The low levels of LiH₆⁸⁺ as a centred trigonal prism

Nucleus 1 (charge 3) is at (0,0,0); nuclei 2–4 (charge 1) are at height z = 2.4, 1.8 from the z axis, at azimuths 0°, 120° and 240°; nuclei 5–7 (charge 1) are at height z = −2.4, 1.8 from the z axis, at azimuths 0°, 120° and 240°. They are held fixed. An electron in ℝ³, at distances r₁, …, r₇ from them, has H = −½Δ − 3/r₁ − 1/r₂ − … − 1/r₇ in atomic units. Which levels lie below −2.31125, and in what order?

Bounds are rounded outwards (lower ones down, upper ones up). Gaps come from the printed bounds, as does the estimate's percentage error, which is rounded down.

The point group D₃h makes the sites within {2–7} equivalent. Its 6 symmetry sectors are named here by a function that belongs to each, about the centroid, (s) being the invariant one and φ the azimuth; (x,y) and (xz) are 2-fold. The second level of (s) is called 2(s). One s orbital on each of the 7 sites spans 2×(s), (x,y), (z) and (xz), and the 21 p orbitals span 2×(s), 4×(x,y), 3×(z), 3×(xz), (sin 3φ) and (z sin 3φ).

Charge 3 alone has shells at −9/2, −9/8 and −1/2, and the others add −2.00 at its site. First-order perturbation theory within each shell is uncertified, and its states needn't resemble the true ones. Matched to each sector's levels by rank, it puts 1(s) near −6.500, 1(z) near −3.232, 2(s) near −3.096, 1(x,y) near −3.050, 3(s) near −2.295, 1(xz) near −2.277, 2(z) near −2.098 and 2(x,y) near −2.044.

By Birman–Schwinger, the levels below −(2.15)²/2 are as many as the eigenvalues above 2.15 of Σ ZᵢPᵢₙ/n, where Zᵢ is site i's charge and Pᵢₙ projects on its shell n of Sturmians (hydrogen orbitals with exponent 2.15) in the inner product of −½Δ + 2.31125. Past shell N, replacing 1/n by 0 can only lower that count, and by 1/(N+1) only raise it. The larger count is finite once 9/(N+1) < 2.15, from N = 4 on. Interval arithmetic gives these numbers of levels in each sector, and of states in all:
N | (s) | (x,y) | (z) | (xz) | others | states | time
2 | ≥1 | ≥0 | ≥0 | ≥0 | ≥0 | ≥1 | 20 ms
3 | ≥1 | ≥0 | ≥0 | ≥0 | ≥0 | ≥1 | 20 ms
4 | 2–6 | 0–5 | 1–4 | 0–3 | 0 | 3–26 | 60 ms
6 | 2–4 | 1–2 | 1–2 | 0–1 | 0 | 5–12 | 0.1 s
8 | 3 | 1–2 | 2 | 1 | 0 | 9–11 | 0.3 s
12 | 3 | 2 | 2 | 1 | 0 | 11 | 2.5 s
So exactly 11 states, not counting spin, lie below −2.31125.

Moving the exponent from 2.15 until a count changes encloses each level E.
level | N=4 (0.2 s) | N=8 (0.8 s) | N=13 (10 s) | functions | last gap/(−E)
1(s) | [−8.83, −4.61] | [−6.97, −5.93] | [−6.64, −6.32] | 557 | 5%
2(s) | [−3.88, −2.38] | [−3.33, −3.05] | [−3.224, −3.147] | 557 | 2%
3(s) | [−3.46, −1.69] | [−2.67, −2.38] | [−2.562, −2.489] | 557 | 3%
1(x,y) | [−3.71, −2.12] | [−3.109, −3.021] | [−3.088, −3.074] | 969 | 0.5%
2(x,y) | [−3.42, −1.39] | [−2.52, −2.28] | [−2.461, −2.430] | 969 | 1%
1(z) | [−3.82, −2.39] | [−3.289, −3.225] | [−3.273, −3.261] | 538 | 0.4%
2(z) | [−3.46, −1.46] | [−2.58, −2.34] | [−2.526, −2.496] | 538 | 1%
1(xz) | [−3.44, −1.73] | [−2.67, −2.52] | [−2.638, −2.618] | 939 | 0.8%
Of 23 pairs of levels in different sectors, these columns order 5, 15 and 22. N = 13 proves 1(s) < 1(z) < 2(s) < 1(x,y) < 1(xz) < (3(s), 2(z), overlapping) < 2(x,y).

The counts are also what Lehmann's method needs. If (H−λ)(H+2.31125) is negative on the span of m independent trial functions of a sector, the top m of its counted levels lie above λ. With Ritz's upper bounds, even-tempered s, p, d and f Gaussians of that symmetry give
1(s) in [−6.500201, −6.500106], 2(s) in [−3.18787, −3.18769] and 3(s) in [−2.5285, −2.5264] (154 functions, 28 s);
1(z) in [−3.269245, −3.269192] and 2(z) in [−2.51553, −2.51520] (126 functions, 25 s).
Taking the better of each pair of bounds, 1(s) < 1(z) < 2(s) < 1(x,y) < 1(xz) < 3(s) < 2(z) < 2(x,y).

The first excitation, to 1(z), costs between 3.23 and 3.24. The first-order estimate wrongly puts 3(s) below 1(xz). The estimate −2.098 for 2(z) is at least 16% too high.

With all lengths times 0.5, N = 13 gives 1(s) in [−8.537, −8.456], 1(z) in [−5.2918, −5.2863], 2(s) in [−4.841, −4.797], 1(x,y) in [−4.7203, −4.7161], 1(xz) in [−3.8024, −3.7935], 3(s) in [−3.467, −3.455], 2(z) in [−3.0930, −3.0878] and 2(x,y) in [−3.1878, −3.1838]. So on the way 2(z) crosses 2(x,y).